A moment bootstrap for the t–J model on the chain of face-sharing octahedra at n = 7/9

Spin-½ electrons move on an infinite one-dimensional lattice with sites A, B and C in each cell, and the operators c are projected so that no site is doubly occupied. Each cell's bonds, with the far end's cell offset in brackets, are of two types:
  α (in triangles): A–B, A–C, B–C
  β (between triangles): A–B(1), A–C(1), B–A(1), B–C(1), C–A(1), C–B(1)
Each site has six bonds.

  H = Σ_bonds [−t T_ij + J(S_i·S_j − (1/4) n_i n_j)],

with T_ij = Σ_σ (c†_iσ c_jσ + h.c.), n_i = n_i↑ + n_i↓ and S_i the spin at i. Here t = 1 and J = 1.5. There are n = 7/9 electrons per site, or 7/3 per cell, and e is the ground-state energy per site. Which families of operators raise the lower bound on e most?

Bounds on e are rounded outwards (lower ones down, upper ones up). Gaps and percentages come from the rounded bounds.

For any operators O_a, the matrix ⟨O_a† O_b⟩ is positive semidefinite. The expectation values (moments) of a ground state averaged over the symmetries of H obey this. So the least energy of all symmetric moments that do, and that have the given density, is a lower bound, which a sum of squares certifies. Sites are named by position, so B1 is site B of cell 1. The equation of motion
  [c↑(A1), H] = −[c↑(B0) + c↑(C0) + c↑(B1) + c↑(C1) + c↑(B2) + c↑(C2)] − 0.375 [n(B0) + n(C0) + n(B1) + n(C1) + n(B2) + n(C2)] c↑(A1) + 0.75([S(B0) + S(C0) + S(B1) + S(C1) + S(B2) + S(C2)]·σ c(A1))↑ + 0.5 n(A1) [c↑(B0) + c↑(C0) + c↑(B1) + c↑(C1) + c↑(B2) + c↑(C2)] − (S(A1)·σ [c(B0) + c(C0) + c(B1) + c(C1) + c(B2) + c(C2)])↑
suggests which O to try, with σ the Pauli matrices.

Positive density matrices on single bonds, kept throughout, give e ≥ −3.8334. At that optimum the amplitudes g = ⟨c†_i↑ c_j↑⟩ around a site have Σg² = 6 × 0.111² ≈ 0.074, within Pauli's limit ⟨n↑⟩(1 − ⟨n↑⟩) = 0.389 × 0.611 ≈ 0.238. Operators are taken from windows: those of radius 0 to 3, counted in bonds, around the sites A0 B0 C0 A1 B1 C1 A2 B2 hold 8, 15, 21 and 27 sites. Taking as O every c_i and c†_i in the largest window gives −3.7580. That optimum has Σg² = 2 × 0.049² + 4 × 0.104² ≈ 0.048. The site is empty, spin up or spin down with probabilities 0.222, 0.389 and 0.389, and Cauchy–Schwarz limits Σg² to 0.222 × 0.389 ≈ 0.086. With windows of radius 0, 1, 2 and 3 this bound is −3.7742, −3.7662, −3.7597 and −3.7580.

Upper bounds come from trial states. Uncorrelated sites, filled at random, have energy −49/72. A Fermi sea with one fixed spin direction on each site (a net spin of 0.06 per site, densities that differ by up to 0.33 on equivalent sites) gives e ≤ −1.4307. Matrix-product states of bond dimension 16, 40 and 100 give e ≤ −1.8328, −1.8916 and −1.9130. A gap is the distance from a lower bound to −1.9130, relative to the energy −49/72 + 1.9130 ≈ 1.2324 gained over the uncorrelated sites.

Each round now tries every remaining family and keeps the best. One-site operators fill the window of radius 1, and the others that of radius 0, which has 17 bonds. Here a pair i, j is a bond; a triple i, j, k is any three connected sites; l is two bonds from i; ñ_i = n_i − 2/3. Adjoints and all spin components are included. The 5-site ρ is the density matrix of the sites A0 B0 C0 A1 B1. A ground state also has ⟨[H, O]⟩ = 0, which is tried for number-conserving O of low degree whose equation needs no new moments. Each entry is the rise of the rounded lower bound, in percent of the distance 1.8450 from −3.7580 to the upper bound, and 0 stands for anything under 0.05.
family | new moments at first | round 1 | round 2 | round 3 | round 4 | round 5
{n_i, S_i, c†_i c_j} | 96 | 61.3 | 0.3 | 0.7 | 0.1 | 0
c_i c_j | 38 | 0 | 0 | 0 | 0 | 0
ñ_i c_j | 88 | 3.4 | 1.1 | 1.9 | kept | kept
S_i c_j | 129 | 82.0 | kept | kept | kept | kept
S_i S_j | 40 | 42.5 | 0 | 0 | 0 | 0
c_i c_j c_k | 621 | 0 | 0 | 0.1 | 0 | 0
c†_i c_l | 45 | 0 | 0 | 0 | 0 | 0
ñ_i c_l | 84 | 0.2 | 0 | 0.6 | 0.5 | kept
S_i c_l | 117 | 47.9 | 5.1 | kept | kept | kept
5-site ρ | 240 | 77.3 | 3.6 | 1.1 | 0.3 | 0.2
⟨[H, O]⟩ = 0 | 0 | no equations | no equations | no equations | no equations | no equations
Once S_i c_l is in, the gain from ñ_i c_l grows from 0% to 0.6%. Most of what 5-site ρ offered in round 1 is also supplied by S_i c_j. Most of what {n_i, S_i, c†_i c_j} offered in round 1 is also supplied by S_i c_j.

In the ladder each row adds to those above it. The last columns are some uncertified means at one optimum. Sums and limits use their unrounded values.
added | moments | largest matrix | seconds for this solve alone | lower bound | gap | T_ij on α | S_i·S_j on α | T_ij on β | S_i·S_j on β | n_i n_j on β | Σg² | its Cauchy–Schwarz limit
bonds only | 7 | 2 | <0.1 | −3.8334 | 156% | 0.444 | −0.417 | 0.444 | −0.417 | 0.556 | 0.074 | 0.086
c_i | 22 | 27 | <0.1 | −3.7580 | 150% | 0.197 | −0.509 | 0.417 | −0.427 | 0.569 | 0.048 | 0.086
S_i c_j | 151 | 61 | 0.2 | −2.2453 | 27% | 0.212 | −0.152 | 0.283 | −0.177 | 0.621 | 0.026 | 0.086
S_i c_l | 275 | 83 | 0.7 | −2.1504 | 19% | 0.216 | −0.125 | 0.274 | −0.161 | 0.628 | 0.025 | 0.086
ñ_i c_j | 440 | 117 | 2 | −2.1148 | 16% | 0.223 | −0.129 | 0.270 | −0.157 | 0.610 | 0.024 | 0.086
ñ_i c_l | 530 | 139 | 2 | −2.1048 | 16% | 0.221 | −0.127 | 0.271 | −0.156 | 0.605 | 0.025 | 0.086
5-site ρ | 700 | 139 | 2 | −2.1017 | 15% | 0.219 | −0.128 | 0.272 | −0.156 | 0.602 | 0.025 | 0.086
all the others at once | 1148 | 139 | 5 | −2.0993 | 15% | 0.218 | −0.124 | 0.272 | −0.158 | 0.601 | 0.025 | 0.086
A spin with six neighbours has Σ_j S_i·S_j ≥ −2. In the row 'c_i', a site holds a spin with probability 0.778, which allows −1.556, yet the sum is −2.726. The later rows respect this to 0.01.

From the bound −2.1017 after round 5, leaving out S_i c_j costs 0.2139; c_i costs 0.1265; S_i c_l costs 0.0552; ñ_i c_j costs 0.0198; ñ_i c_l costs 0.0080; 5-site ρ costs 0.0031.

The gap 0.1863 of the best bound splits among the terms of H by the difference of their uncertified means:
term | coefficient per site | mean in the bound | in the best trial state | part of the gap
T_ij on α bonds | −1 | 0.2185 | 0.2376 | −0.019
S_i·S_j on α bonds | 1.5 | −0.1241 | −0.1389 | −0.022
n_i n_j on α bonds | −0.375 | 0.6030 | 0.5864 | 0.006
T_ij on β bonds | −2 | 0.2724 | 0.2205 | 0.104
S_i·S_j on β bonds | 3 | −0.1577 | −0.1216 | 0.108
n_i n_j on β bonds | −0.75 | 0.6009 | 0.5888 | 0.009

Result: −2.0993 ≤ e ≤ −1.9130, a gap of 15%. The best mean-field energy found, −1.4307, is too high by 0.4823 to 0.6686.